Lower bounds from smaller clusters, for α p K⁻ π⁻ μ⁻

Five point charges move in continuous three-dimensional space, with H = Σ pᵢ²/2mᵢ + Σᵢ<ⱼ qᵢqⱼ/rᵢⱼ and ħ = 1. Particles 1 to 5 are α, p, K⁻, π⁻, μ⁻, with charges +2, +1, −1, −1, −1 and masses 35.28, 8.88, 4.672, 1.321, 1 in muon masses, so that energies are in muonic hartree. Only Coulomb forces act, and nothing decays. E is the bottom of the spectrum, at zero total momentum. Labels such as 13 name groups of particles. Bound E by splitting H.

Bounds are rounded outwards (lower ones down, upper ones up), with each ν in the sums over pairs rounded down. Gaps, and percentages of them, come from the printed numbers.

If H is split into pieces, E is at least the sum of their ground energies. An attraction −g/r with kinetic energy νk²/2, where the momentum k is conjugate to the separation, has the ground energy −g²/(2ν). An isolated pair has ν = 1/mᵢ + 1/mⱼ:
attracting pairs | g | ν | energy alone
13 | 2 | 1/35.28 + 1/4.672 | −8.251
14 | 2 | 1/35.28 + 1/1.321 | −2.547
15 | 2 | 1/35.28 + 1 | −1.945
23 | 1 | 1/8.88 + 1/4.672 | −1.531
24 | 1 | 1/8.88 + 1/1.321 | −0.5750
25 | 1 | 1/8.88 + 1 | −0.4494

Drop the repulsions (12, 34, 35, 45) and divide each particle's kinetic energy equally among its attractions. Rounded down, the pairs get ν₁₃ = 0.1164; ν₁₄ = 0.3879; ν₁₅ = 0.5094; ν₂₃ = 0.1445; ν₂₄ = 0.4160; ν₂₅ = 0.5375, so E ≥ −½[4/0.1164 + 4/0.3879 + 4/0.5094 + 1/0.1445 + 1/0.4160 + 1/0.5375] ≥ −31.857. Better, particle 1 gives all to 13; 2 gives all to 23; 3 gives 0.97 to 13 and 0.03 to 23; 4 gives 0.67 to 14 and 0.33 to 24; 5 gives 0.67 to 15 and 0.33 to 25. Then ν₁₃ = 0.2359; ν₁₄ = 0.5071; ν₁₅ = 0.67; ν₂₃ = 0.1190; ν₂₄ = 0.2498; ν₂₅ = 0.33, and E ≥ −½[4/0.2359 + 4/0.5071 + 4/0.67 + 1/0.1190 + 1/0.2498 + 1/0.33] ≥ −23.126.

At zero total momentum p₁ can be eliminated, and any combination Σcₙpₙ with cⱼ − cᵢ = 1 (and c₁ = 0) is conjugate to the separation of i and j. A semidefinite program picks
k₁₃ = 0.272p₂ + p₃ + 0.129p₄ + 0.134p₅, ν₁₃ = 0.227
k₁₄ = 0.084p₂ + 0.02p₃ + p₄ + 0.037p₅, ν₁₄ = 0.581
k₁₅ = 0.054p₂ + 0.013p₃ + 0.023p₄ + p₅, ν₁₅ = 0.733
k₂₃ = −0.722p₂ + 0.278p₃ − 0.161p₄ − 0.164p₅, ν₂₃ = 0.1841
k₂₄ = −0.213p₂ − 0.019p₃ + 0.787p₄ − 0.042p₅, ν₂₄ = 0.313
k₂₅ = −0.14p₂ − 0.012p₃ − 0.027p₄ + 0.86p₅, ν₂₅ = 0.384
To three decimals, Σνk² is 0.141p₂² + 0.242p₃² + 0.784p₄² + 1.027p₅² + 0.056p₂·p₃ + 0.056p₂·p₄ + 0.056p₂·p₅ + 0.057p₃·p₄ + 0.057p₃·p₅ + 0.056p₄·p₅, and twice the kinetic energy is 0.141p₂² + 0.242p₃² + 0.785p₄² + 1.028p₅² + 0.057p₂·p₃ + 0.057p₂·p₄ + 0.057p₂·p₅ + 0.057p₃·p₄ + 0.057p₃·p₅ + 0.057p₄·p₅. Unrounded, the latter minus the former is positive semidefinite. So E ≥ −½[4/0.227 + 4/0.581 + 4/0.733 + 1/0.1841 + 1/0.313 + 1/0.384] ≥ −20.597.

A triple can also keep part of a repulsion. Each takes a positive part of the kinetic form, which fixes its three ν (rounded here, with their shares of the isolated values; the rest of each is spent in triples that lack that pair). Its energy is at least inf (hφ)/φ for its Hamiltonian h and any φ > 0 (Barta). Here log φ is a polynomial of 255 terms in compactified distances, and Bernstein expansions verify the infimum. With optimized shares:
134: potential −0.64/r₁₃ − 1.12/r₁₄ + 1/r₃₄, with ν₁₃ = 0.07640 (32%), ν₁₄ = 0.22864 (29%), ν₃₄ = 0.22901 (24%). Its pair 14 alone would have −2.743, and the triple is above −2.7655.
135: potential −0.56/r₁₃ − 1.14/r₁₅ + 1/r₃₅, with ν₁₃ = 0.06758 (28%), ν₁₅ = 0.27340 (27%), ν₃₅ = 0.25776 (21%). Its pair 15 alone would have −2.377, and the triple is above −2.3925.
145: potential −0.38/r₁₄ − 0.44/r₁₅ + 0.45/r₄₅, with ν₁₄ = 0.1797 (23%), ν₁₅ = 0.2410 (23%), ν₄₅ = 0.3381 (19%). Its pair 14 alone would have −0.4018, and the triple is above −0.4062.
245: potential −0.45/r₂₄ − 0.51/r₂₅ + 0.55/r₄₅, with ν₂₄ = 0.2408 (28%), ν₂₅ = 0.3092 (28%), ν₄₅ = 0.0614 (3.5%). Its pair 25 alone would have −0.4206, and the triple is above −0.4250.
123: potential −0.8/r₁₃ − 1/r₂₃ + 1.04/r₁₂, with ν₁₃ = 0.09838 (41%), ν₂₃ = 0.17019 (52%), ν₁₂ = 0.02026 (14%). Its pair 13 alone would have −3.253, and the triple is above −3.2801.
124: potential −0.5/r₁₄ − 0.55/r₂₄ + 0.58/r₁₂, with ν₁₄ = 0.3127 (40%), ν₂₄ = 0.3650 (42%), ν₁₂ = 0.0025 (1.8%). Its pair 24 alone would have −0.4144, and the triple is above −0.4480.
125: potential −0.42/r₁₅ − 0.49/r₂₅ + 0.38/r₁₂, with ν₁₅ = 0.4006 (39%), ν₂₅ = 0.4427 (40%), ν₁₂ = 0.0011 (0.78%). Its pair 25 alone would have −0.2712, and the triple is above −0.3414.
No attraction goes to 234 or 235. So E ≥ −2.7655 − 2.3925 − 0.4062 − 0.4250 − 3.2801 − 0.4480 − 0.3414 ≥ −10.059.

From above, 300 correlated Gaussians give E ≤ −9.475, in ball arithmetic. Relative to that energy:
pieces | E ≥ | gap | seconds
pairs, equal shares | −31.857 | 236% | –
pairs, tuned shares | −23.126 | 144% | –
pairs, mixed momenta | −20.597 | 117% | 0.05
triples | −10.059 | 6.2% | 160
Thus −10.059 ≤ E ≤ −9.475, from the row for triples. Triples close 95% of the gap that pairs leave.

The rest is uncertified. The triples' own trial energies add up to −9.974, so up to about 15% of their gap comes from bounding them, and the rest from the splitting. With the repulsions dropped, the best triples would give about −20.0. In the Gaussian state the repulsion is 1.32 (12), 1.13 (34), 0.802 (35) and 0.572 (45), or 34% of the pairs' gap of 11.122. Each triple's mean in that state exceeds its bound. The last column is the loss, relative to |E|, of the best splitting without that triple and its copies.
triple | mean | excess, over all copies | loss without it
134 | −2.6874 | 0.0781 | 16%
135 | −2.3363 | 0.0562 | 13%
145 | −0.3026 | 0.1036 | 2.0%
245 | −0.2636 | 0.1614 | 2.9%
123 | −3.2119 | 0.0682 | 27%
124 | −0.3911 | 0.0569 | 5.4%
125 | −0.2829 | 0.0585 | 2.9%

The relaxations' optimal ⟨1/r⟩, beside the Gaussian state's:
pairs | coupling | pairs' optimum | triples' optimum | Gaussians
12 | +2 | dropped | 0.65 | 0.662
13 | −2 | 8.81 | 7.9 | 8.19
14 | −2 | 3.44 | 1.3 | 1.20
15 | −2 | 2.73 | 1.0 | 0.824
23 | −1 | 5.43 | 0.85 | 0.663
24 | −1 | 3.19 | 1.1 | 0.883
25 | −1 | 2.60 | 1.0 | 0.815
34 | +1 | dropped | 1.0 | 1.13
35 | +1 | dropped | 0.83 | 0.802
45 | +1 | dropped | 0.31 | 0.572